From DQ towards DQG, one inequality at a time: BrCCl, (8e, 6o)

The model geometry is Cs, with these bond lengths in Å: C–Cl 1.71; C–Br 1.89. Angle: Br–C–Cl 110°. H is the Coulomb Hamiltonian of 8 electrons in the 6 natural orbitals of a ¹A′ CASSCF/cc-pVDZ solution, with 25 inner orbitals (20 a′, 5 a″) kept full. This finite model is defined by its integrals in double precision, and its lower bounds say nothing about the continuum.

Orbitals (Cs labels; main atomic weights):
1 (a″): Br 4pπ
2 (a″): π(C–Cl); Cl 3p 81%, C 2p 15%
3 (a′): σ(C–Cl); Cl 3p 57%, C 2s 22%
4 (a′): on C; C 2s 47%, C 2p 45%
5 (a″): π*(C–Cl, C–Br); C 2p 81%, Cl 3p 10%
6 (a′): σ*(C–Cl); C 2p 44%, Cl 3p 34%

The determinant Φ with occupations |222200⟩ lies at −3069.6397 hartree. E is H's lowest singlet eigenvalue, in millihartree (mEh) from there, and −E will be called the correlation energy. Starting from the DQ lower bound, how much does each short violated inequality of type G buy?

Energy bounds are rounded outwards (lower ones down, upper ones up). The gaps and percentages that follow come from the printed numbers.

⟨H⟩ is linear in the one- and two-electron density matrices (the moments), so its minimum under conditions that every state obeys is a lower bound, here certified in interval arithmetic. The minimizing moments are called the optimum. With annihilators a, occupations n = a†a and their total N, ⟨B†B⟩ ≥ 0 for any linear combination B of monomials aa (D), a†a† (Q) or a†a (G). The moments are spin-invariant, and obey the sum rules ⟨X(N − 8)⟩ = ⟨XS_z⟩ = 0 for X = 1 or a†a.

Full CI (57 ¹A′ functions) gives a state Ψ with the leading weights |222200⟩ 0.945, |222020⟩ 0.026, |211211⟩ 0.0066, |220202⟩ 0.0063, |212111⟩ 0.0042, |221120⟩ 0.0027 and occupations 1.999, 1.983, 1.974, 1.933, 0.077, 0.034. Ψ proves E ≤ −50.240 and is numerically exact, so a lower bound's gap to that is its own slack. DQ gives E ≥ −132.3, a gap of 163% of the correlation energy, and DQG gives E ≥ −52.155 (3.8%, in 0.2 s). Each step below finds a few monomials that expose a violation in the last optimum, imposes the condition on all their combinations (a small block of its matrix), and minimizes again. Progress is given as a share of the way from DQ to DQG. Moments are uncertified, and those of the DQ optimum include the occupations 1.991, 1.835, 1.933, 1.893, 0.220, 0.128.

Step 1. The optimum violates G on orbitals 2 [π(C–Cl)], 4 [on C], 5 [π*(C–Cl, C–Br)] and 6 [σ*(C–Cl)]. Take B₁ = a†₅↑a₂↑, B₂ = a†₄↑a₆↑ and B₃ = a†₄↓a₆↓.
rounded mean of | Ψ | DQ
B₁†B₁ = n₂↑(1−n₅↑) = n₂↑ − n₂↑n₅↑ | 0.961 | 0.890
B₂†B₂ = (1−n₄↑)n₆↑ = n₆↑ − n₄↑n₆↑ | 0.006 | 0.032
B₃†B₃ = (1−n₄↓)n₆↓ = n₆↓ − n₄↓n₆↓ | 0.006 | 0.032
B₁†B₂ = a†₂↑a₅↑a†₄↑a₆↑ = a†₂↑a†₄↑a₆↑a₅↑ | −0.031 | −0.165
B₁†B₃ = a†₂↑a₅↑a†₄↓a₆↓ = a†₂↑a†₄↓a₆↓a₅↑ | −0.033 | −0.178
B₂†B₃ = a†₆↑a₄↑a†₄↓a₆↓ = −a†₄↓a†₆↑a₆↓a₄↑ | 0.002 | −0.003
For B = B₁ + 2B₂ + 2B₃, the last column gives ⟨B†B⟩ = 0.890 + 4×0.032 + 4×0.032 − 4×0.165 − 4×0.178 − 8×0.003 = −0.250, against 0.769 in Ψ. Then E ≥ −126.4, up by 5.9, and 7.4% of the way.

Step 2. The optimum violates G on orbitals 2 [π(C–Cl)], 3 [σ(C–Cl)], 5 [π*(C–Cl, C–Br)] and 6 [σ*(C–Cl)]. Take B₁ = a†₅↑a₂↑, B₂ = a†₃↑a₆↑ and B₃ = a†₃↓a₆↓.
rounded mean of | Ψ | after step 1
B₁†B₁ = n₂↑(1−n₅↑) = n₂↑ − n₂↑n₅↑ | 0.961 | 0.899
B₂†B₂ = (1−n₃↑)n₆↑ = n₆↑ − n₃↑n₆↑ | 0.011 | 0.034
B₃†B₃ = (1−n₃↓)n₆↓ = n₆↓ − n₃↓n₆↓ | 0.011 | 0.034
B₁†B₂ = a†₂↑a₅↑a†₃↑a₆↑ = a†₂↑a†₃↑a₆↑a₅↑ | 0.036 | 0.162
B₁†B₃ = a†₂↑a₅↑a†₃↓a₆↓ = a†₂↑a†₃↓a₆↓a₅↑ | 0.043 | 0.158
B₂†B₃ = a†₆↑a₃↑a†₃↓a₆↓ = −a†₃↓a†₆↑a₆↓a₃↑ | 0.003 | 0.000
For B = B₁ − 3B₂ − 3B₃, the last column gives ⟨B†B⟩ = 0.899 + 9×0.034 + 9×0.034 − 6×0.162 − 6×0.158 + 18×0.000 = −0.409, against 0.739 in Ψ. Then E ≥ −122.9, up by 3.5, and 12% of the way.

Step 3. The optimum violates G on orbitals 2 [π(C–Cl)] and 5 [π*(C–Cl, C–Br)]. Take B₁ = a†₂↑a₅↓ and B₂ = a†₅↑a₅↓.
rounded mean of | Ψ | after step 2
B₁†B₁ = (1−n₂↑)n₅↓ = n₅↓ − n₂↑n₅↓ | 0.003 | 0.035
B₂†B₂ = (1−n₅↑)n₅↓ = n₅↓ − n₅↑n₅↓ | 0.006 | 0.022
B₁†B₂ = −n₅↓a†₅↑a₂↑ | 0.002 | 0.039
In the last column the cross term's size exceeds the Cauchy–Schwarz limit √(0.035×0.022) = 0.028. For B = B₁ − B₂, ⟨B†B⟩ = 0.035 + 0.022 − 2×0.039 = −0.021, against 0.005 in Ψ. Then E ≥ −121.9, up by 1.0, and 13% of the way.

Step 4. The optimum violates G on orbitals 5 [π*(C–Cl, C–Br)] and 6 [σ*(C–Cl)]. Take B₁ = a†₆↓a₅↓ and B₂ = a†₅↑a₆↑.
rounded mean of | Ψ | after step 3
B₁†B₁ = n₅↓(1−n₆↓) = n₅↓ − n₅↓n₆↓ | 0.035 | 0.028
B₂†B₂ = (1−n₅↑)n₆↑ = n₆↑ − n₅↑n₆↑ | 0.014 | 0.003
B₁†B₂ = a†₅↓a₆↓a†₅↑a₆↑ = a†₅↑a†₅↓a₆↓a₆↑ | 0.007 | 0.020
In the last column the cross term's size exceeds the Cauchy–Schwarz limit √(0.028×0.003) = 0.009. For B = B₁ − 2B₂, ⟨B†B⟩ = 0.028 + 4×0.003 − 4×0.020 = −0.040, against 0.063 in Ψ. Then E ≥ −121.6, up by 0.3, and 13% of the way.

Step 5. The optimum violates G on orbitals 2 [π(C–Cl)], 4 [on C], 5 [π*(C–Cl, C–Br)] and 6 [σ*(C–Cl)]. Take B₁ = a†₅↓a₂↓, B₂ = a†₂↑a₅↑ and B₃ = a†₄↑a₆↑.
rounded mean of | Ψ | after step 4
B₁†B₁ = n₂↓(1−n₅↓) = n₂↓ − n₂↓n₅↓ | 0.961 | 0.907
B₂†B₂ = (1−n₂↑)n₅↑ = n₅↑ − n₂↑n₅↑ | 0.008 | 0.064
B₃†B₃ = (1−n₄↑)n₆↑ = n₆↑ − n₄↑n₆↑ | 0.006 | 0.050
B₁†B₂ = a†₂↓a₅↓a†₂↑a₅↑ = a†₂↑a†₂↓a₅↓a₅↑ | −0.046 | −0.175
B₁†B₃ = a†₂↓a₅↓a†₄↑a₆↑ = a†₂↓a†₄↑a₆↑a₅↓ | −0.033 | −0.162
B₂†B₃ = a†₅↑a₂↑a†₄↑a₆↑ = −a†₄↑a†₅↑a₆↑a₂↑ | 0.004 | −0.007
For B = B₁ + 3B₂ + 3B₃, the last column gives ⟨B†B⟩ = 0.907 + 9×0.064 + 9×0.050 − 6×0.175 − 6×0.162 − 18×0.007 = −0.215, against 0.685 in Ψ. Then E ≥ −120.7, up by 0.9, and 14% of the way.

Step 6. The optimum violates G on orbitals 1 [Br 4pπ], 5 [π*(C–Cl, C–Br)] and 6 [σ*(C–Cl)]. Take B₁ = a†₁↑a₅↓ and B₂ = a†₆↑a₆↓.
rounded mean of | Ψ | after step 5
B₁†B₁ = (1−n₁↑)n₅↓ = n₅↓ − n₁↑n₅↓ | 0.000 | 0.000
B₂†B₂ = (1−n₆↑)n₆↓ = n₆↓ − n₆↑n₆↓ | 0.006 | −0.001
B₁†B₂ = a†₅↓a₁↑a†₆↑a₆↓ = a†₅↓a†₆↑a₆↓a₁↑ | 0.000 | 0.006
The last column's −0.001 for B₂ is already impossible, and the cross term makes it worse. For B = B₁ − B₂, ⟨B†B⟩ = 0.000 − 0.001 − 2×0.006 = −0.013, against 0.006 in Ψ. Then E ≥ −120.5, up by 0.2, and 15% of the way.

Step 7. The optimum violates G on orbitals 3 [σ(C–Cl)], 4 [on C], 5 [π*(C–Cl, C–Br)] and 6 [σ*(C–Cl)]. Take B₁ = a†₄↑a₅↑, B₂ = a†₃↑a₅↑ and B₃ = a†₅↓a₆↓.
rounded mean of | Ψ | after step 6
B₁†B₁ = (1−n₄↑)n₅↑ = n₅↑ − n₄↑n₅↑ | 0.029 | 0.052
B₂†B₂ = (1−n₃↑)n₅↑ = n₅↑ − n₃↑n₅↑ | 0.004 | 0.037
B₃†B₃ = (1−n₅↓)n₆↓ = n₆↓ − n₅↓n₆↓ | 0.014 | 0.004
B₁†B₂ = −n₅↑a†₃↑a₄↑ | 0.005 | −0.024
B₁†B₃ = a†₅↑a₄↑a†₅↓a₆↓ = a†₅↑a†₅↓a₆↓a₄↑ | 0.000 | 0.018
B₂†B₃ = a†₅↑a₃↑a†₅↓a₆↓ = a†₅↑a†₅↓a₆↓a₃↑ | 0.000 | 0.014
For B = B₁ + B₂ − 2B₃, the last column gives ⟨B†B⟩ = 0.052 + 0.037 + 4×0.004 − 2×0.024 − 4×0.018 − 4×0.014 = −0.071, against 0.099 in Ψ. Then E ≥ −120.0, up by 0.5, and 15% of the way.

Step 8. The optimum violates G on orbitals 3 [σ(C–Cl)] and 4 [on C]. Take B₁ = a†₄↑a₃↓ and B₂ = a†₃↑a₄↓.
rounded mean of | Ψ | after step 7
B₁†B₁ = n₃↓(1−n₄↑) = n₃↓ − n₃↓n₄↑ | 0.030 | 0.029
B₂†B₂ = (1−n₃↑)n₄↓ = n₄↓ − n₃↑n₄↓ | 0.010 | 0.014
B₁†B₂ = a†₃↓a₄↑a†₃↑a₄↓ = −a†₃↑a†₃↓a₄↓a₄↑ | −0.007 | −0.026
In the last column the cross term's size exceeds the Cauchy–Schwarz limit √(0.029×0.014) = 0.020. For B = B₁ + B₂, ⟨B†B⟩ = 0.029 + 0.014 − 2×0.026 = −0.009, against 0.026 in Ψ. Then E ≥ −119.7, up by 0.3, and 16% of the way.

Step 9. The optimum violates G on orbitals 2 [π(C–Cl)], 4 [on C] and 5 [π*(C–Cl, C–Br)]. Take B₁ = a†₅↑a₄↓, B₂ = a†₂↑a₄↓ and B₃ = a†₄↑a₂↓.
rounded mean of | Ψ | after step 8
B₁†B₁ = n₄↓(1−n₅↑) = n₄↓ − n₄↓n₅↑ | 0.958 | 0.906
B₂†B₂ = (1−n₂↑)n₄↓ = n₄↓ − n₂↑n₄↓ | 0.007 | 0.033
B₃†B₃ = n₂↓(1−n₄↑) = n₂↓ − n₂↓n₄↑ | 0.032 | 0.027
B₁†B₂ = −n₄↓a†₂↑a₅↑ | −0.001 | −0.115
B₁†B₃ = a†₄↓a₅↑a†₄↑a₂↓ = a†₄↑a†₄↓a₅↑a₂↓ | 0.000 | −0.028
B₂†B₃ = a†₄↓a₂↑a†₄↑a₂↓ = −a†₄↑a†₄↓a₂↓a₂↑ | −0.008 | −0.029
For B = B₁ + 4B₂ + 4B₃, the last column gives ⟨B†B⟩ = 0.906 + 16×0.033 + 16×0.027 − 8×0.115 − 8×0.028 − 32×0.029 = −0.206, against 1.318 in Ψ. Then E ≥ −118.7, up by 1.0, and 17% of the way.

Step 10. The optimum violates G on orbitals 2 [π(C–Cl)], 3 [σ(C–Cl)], 5 [π*(C–Cl, C–Br)] and 6 [σ*(C–Cl)]. Take B₁ = a†₆↓a₃↓, B₂ = a†₅↓a₂↓ and B₃ = a†₃↑a₆↑.
rounded mean of | Ψ | after step 9
B₁†B₁ = n₃↓(1−n₆↓) = n₃↓ − n₃↓n₆↓ | 0.981 | 0.932
B₂†B₂ = n₂↓(1−n₅↓) = n₂↓ − n₂↓n₅↓ | 0.961 | 0.909
B₃†B₃ = (1−n₃↑)n₆↑ = n₆↑ − n₃↑n₆↑ | 0.011 | 0.038
B₁†B₂ = a†₃↓a₆↓a†₅↓a₂↓ = −a†₃↓a†₅↓a₆↓a₂↓ | −0.007 | −0.003
B₁†B₃ = a†₃↓a₆↓a†₃↑a₆↑ = a†₃↑a†₃↓a₆↓a₆↑ | −0.080 | −0.160
B₂†B₃ = a†₂↓a₅↓a†₃↑a₆↑ = a†₂↓a†₃↑a₆↑a₅↓ | 0.043 | 0.132
For B = B₁ − B₂ + 6B₃, the last column gives ⟨B†B⟩ = 0.932 + 0.909 + 36×0.038 + 2×0.003 − 12×0.160 − 12×0.132 = −0.289, against 0.876 in Ψ. Then E ≥ −117.6, up by 1.1, and 18% of the way.

Some later steps, taken in the same way:
step | type | the block's lowest eigenvalue | E ≥ | of the way | gap over −E
15 | G | −0.0040 | −113.6 | 23% | 126%
20 | G | −0.0017 | −113.1 | 24% | 125%
30 | G | −0.00030 | −112.7 | 24% | 124%
38 | G | −0.000008 | −112.7 | 24% | 124%

At step 10, withdrawing the block of step 1, 2, 3, 4, 5, 6, 7, 8, 9 or 10 would cost 1.2, 2.0, 0.1, under 0.1, 0.6, 0.1, 0.6, 0.8, 0.5 or 1.1 mEh. After step 38 the search finds nothing more to add. After step 38, the whole matrix still has an eigenvalue of −0.26 in G.